Heat-bath dynamics of the paths of a 3-state Markov chain

A doubly infinite sequence of the letters a, b, c is a stationary Markov chain, whose transition matrix is [[3,2,1], [0,2,4], [1,4,1]]/6. At rate 1 each site is redrawn given all the others. Bound the generator's gap Δ in equilibrium.

All bounds are rounded outwards (lower ones down, upper ones up). The percentage width comes from the printed bounds, as does the percentage after “at least”, which is rounded down.

Minus the generator is H = Σhᵢ, with projectors hᵢ = 1 − (conditional average over site i). In each context, with a dot for that site, the odds of a:b:c are
9:0:1 in a·a
3:2:2 in a·b
3:8:1 in a·c
0:1:4 in b·b
0:2:1 in b·c
3:0:1 in c·a
1:4:2 in c·b
1:16:1 in c·c
Elsewhere its value is forced.
The moves connect all fillings of 2 or more sites, so only constants are invariant.

Path coupling gives Δ ≥ κ if a one-site difference between two copies always heals faster, by κ, than it spreads. The same update rule extends to forbidden configurations, so the copies may pass through those. The difference heals at rate 1, and spreads at the total variation by which it shifts a neighbour's law. When the site beyond is a, b, c, that is:
difference | left | right | worst total
a/b | 33/70, 1/5, 17/28 | 9/10, 18/35, 1/4 | 211/140
a/c | 2/3, 2/3, 8/9 | 3/20, 2/7, 2/9 | 74/63
b/c | 8/21, 7/15, 20/63 | 3/4, 18/35, 5/18 | 73/60
So κ = 1 − 211/140 = −71/140, which fails.

H² is H plus anticommutators, and only nearby ones can be negative. They obey {hᵢ,hⱼ} ≥ −c(hᵢ + hⱼ), with c the largest canonical correlation below 1 between the two sites, given the rest. The leading cases, one for each nonzero value:
context | joint weights | c²
a··a | [[27,0,3], [0,0,8], [3,0,1]] | 239/400
a··b | [[9,6,6], [0,4,16], [1,4,2]] | 8575x² − 3185x + 162 = 0, x = 0.311
a··c | [[9,24,3], [0,16,8], [1,16,1]] | 15120x² − 3151x + 108 = 0, x = 0.165
b··a | [[0,0,0], [0,0,2], [3,0,1]] | 6²/(2·4·3·3) = 1/2
b··b | [[0,0,0], [0,1,4], [1,4,2]] | 47/175
b··c | [[0,0,0], [0,4,2], [1,16,1]] | 19/135
c··a | [[9,0,1], [0,0,16], [3,0,1]] | 37/48
c··b | [[3,2,2], [0,8,32], [1,4,2]] | 3430x² − 1435x + 72 = 0, x = 0.360
c··c | [[3,8,1], [0,32,16], [1,16,1]] | 9072x² − 2137x + 72 = 0, x = 0.195
So c ≤ 0.878: H² ≥ (1 − 2c)H has coefficient −0.756 and fails.

The transfer matrix on a, b, c is [[3,2,1], [0,2,4], [1,4,1]]/6. From (x − 1)(6x² − 1) = 0 its top eigenvalue is 1, with left vector (2, 7, 6) and right (1, 1, 1). So P(aa) = 1/15, P(ab) = 2/45, P(ac) = 1/45, P(bb) = 7/45, P(bc) = 14/45, P(ca) = 1/15, P(cb) = 4/15, P(cc) = 1/15.

Upper bounds. A test function Σₓe^(ikx)uₓ gives Δ ≤ f/S, its Dirichlet form over its variance, per site. Below, [w] is 1 where the string w occurs and 0 elsewhere. For u = [a] at k = 0, f sums probability × rate × |change|² over one direction of each move that contributes: a(b→a)b 2/135 × 3/7 × 1; a(b→a)c 4/135 × 1/4 × 1; a(c→a)a 1/270 × 9/10 × 1; a(c→a)b 2/135 × 3/7 × 1; a(c→a)c 1/270 × 1/4 × 1; c(b→a)b 4/45 × 1/7 × 1; c(b→a)c 8/45 × 1/18 × 1; c(c→a)a 1/90 × 3/4 × 1; c(c→a)b 2/45 × 1/7 × 1; c(c→a)c 1/90 × 1/18 × 1. S is the Fourier sum of the covariances at all distances, and both come from unrounded values. The best few distinct bounds from each length of string, with k the best multiple of π/2 or π/3 for each u:
u | mean | covariance at distance 0, 1, … | k | S | f | Δ ≤
[a] | 2/15 | 26/225, 11/225, 13/675 | 0 | 314/1125 | 0.0622 | 0.223
[b] | 7/15 | 56/225, −14/225, 28/675 | π | 112/225 | 0.1544 | 0.311
[c] | 2/5 | 6/25, −7/75, 1/25 | π | 14/25 | 0.144 | 0.258
[b] − [c] | 1/15 | 194/225, −9/25, 97/675 | π | 466/225 | 0.534 | 0.258
[aa] | 1/15 | 14/225, 13/450, 11/900 | 0 | 181/1125 | 269/6300 | 0.266
[bc] | 14/45 | 434/2025, −196/2025, 28/675 | π | 1106/2025 | 424/2025 | 212/553
[aaa] | 1/30 | 29/900, 7/450, 13/1800 | 0 | 11/125 | 187/6300 | 85/252
[bcb] | 28/135 | 0.164, −784/18225, 896/18225 | π | 0.398 | 0.150 | 0.377
Optimizing u on 2, 3, 4, 5, 6 sites (5, 13, 34, 89, 233 parameters, 0.4 s) gives Δ ≤ 0.206, 0.191, 0.1876, 0.1869, 0.1867 at k = 0.

Lower bounds. Let εₘ be the least nonzero level of m consecutive terms with the worst fixed boundary. Terms more than 1 apart commute, so their products are ≥ 0, and ‖h‖ ≤ 1. Squaring the block and adding its translates, as Knabe did, then gives Δ ≥ (mεₘ − 1)/(m − 1), which no length below makes positive. Gosset and Mozgunov's weights j(m + 1 − j) on the terms give (28/27)(ε₆ − 3/28) at m = 6. A semidefinite program also finds a γ for which H² − γH splits into positive m-term pieces and positive distant products, so Δ ≥ γ.
m | largest matrix | εₘ ≥ | that boundary | Gosset–Mozgunov | unknowns in the program | γ | seconds
2 | 8 | 0.1220 | c…a | none | 16 | 0.0538 | 0.04
3 | 21 | 0.1466 | c…a | none | 155 | 0.142 | 0.1
4 | 55 | 0.1389 | c…a | none | 1180 | 0.166 | 1
5 | 144 | 0.1427 | a…a | none | 8394 | 0.1789 | 119
6 | 377 | 0.1403 | a…a | 0.0343 | – | not run | 0.5

So 0.1789 ≤ Δ ≤ 0.1867, a width of 4.2% of the upper bound. The level ε₆ ≤ 0.1404, with 1, 4, 11, 21, 39, 24% of its energy on successive terms, lies at least 21% below Δ: the ends put it inside the bulk gap.